23 spin-polarized electrons in a three-dimensional parabolic dot

N = 23 spin-polarized electrons have H = Σ½(pᵢ² + rᵢ²) + ΣV(rᵢⱼ) on ℝ³, in oscillator units, with V = 0.5/r for each of 253 pair distances r. This is Hooke's atom with ω = 4 in atomic units. E is the ground-state energy.

Bounds are rounded outwards (lower ones down, upper ones up), and the constants in the tangent and Onsager bounds in the safe direction. Gaps come from the printed numbers.

Filling shells gives 1 × 1.5 + 3 × 2.5 + 6 × 3.5 + 10 × 4.5 + 3 × 5.5 = 91.5 for V = 0, of which 90 is internal. Keeping fractions x of the internal kinetic energy and y of the trap leaves 90√(xy).

Tangent: convexity in r² gives 1/r ≥ 3/(2 × 3.2) − r²/(2 × 3.2³). Over 253 pairs that uses 23 × 0.5/3.2³ ≤ 0.35096 of the trap, so E ≥ 1.5 + 90√0.64904 + 189.75/3.2, at least 133.30.

Pairs: give them 0.05 of the kinetic energy and 0.38 of the trap, as 0.1p²/23 + 0.38r²/46 + 0.5/r each. Its levels are certified to be at least 0.2520 in odd states. So E ≥ 1.5 + 90√(0.95 × 0.62) + 253 × 0.2520 ≥ 134.32. Giving them everything, as Hall and Post do, yields 114.08.

Onsager: centre a countercharge 23 on the centre of mass, ρ = 0, filling a ball of radius 3.1. Its potential is at least 34.5(1 − ρ²/28.83)/3.1, and its self-energy is 317.4/3.1. Spreading each electron in a ball of radius 3.1/∛23 costs at most 0.9∛23/3.1. As field energy is positive, ΣV + 0.38603 × ½Σρᵢ² ≥ 0.5 × (153.580 − 18.990) up to rounding, so E ≥ 1.5 + 90√0.61397 + 67.295, at least 139.31.

From above, average the C(15, 3) determinants of least quanta at internal frequency Ω. By relative quanta q, with 1/r in units of √(Ω/2π):
q | pairs | ⟨1/r⟩ | product
1 | 1659/16 | 4/3 | 138.250
3 | 815/8 | 1 | 101.875
5 | 687/16 | 5/6 | 35.781
7 | 9/2 | 35/48 | 3.281
The sum is 279.187, so the energy is 1.5 + 45(Ω + 1/Ω) + 55.690√Ω, and Ω = 0.77 gives E ≤ 143.46.

Relative to the shift 143.46 − 91.5, the gaps are 20% for the tangent, 18% for pairs and 8.0% for Onsager, so 139.31 ≤ E ≤ 143.46.

For other N:
N | free | tangent point | tangent bound | radius | Onsager | Ω | upper
11 | 34.5 | 2.75 | 44.80 | 2.7 | 45.60 | 0.83 | 47.11
22 | 86 | 3.15 | 124.52 | 3.05 | 129.93 | 0.77 | 133.83
24 | 97 | 3.2 | 142.21 | 3.1 | 148.86 | 0.76 | 153.26
46 | 229 | 3.7 | 379.39 | 3.55 | 407.41 | 0.69 | 417.64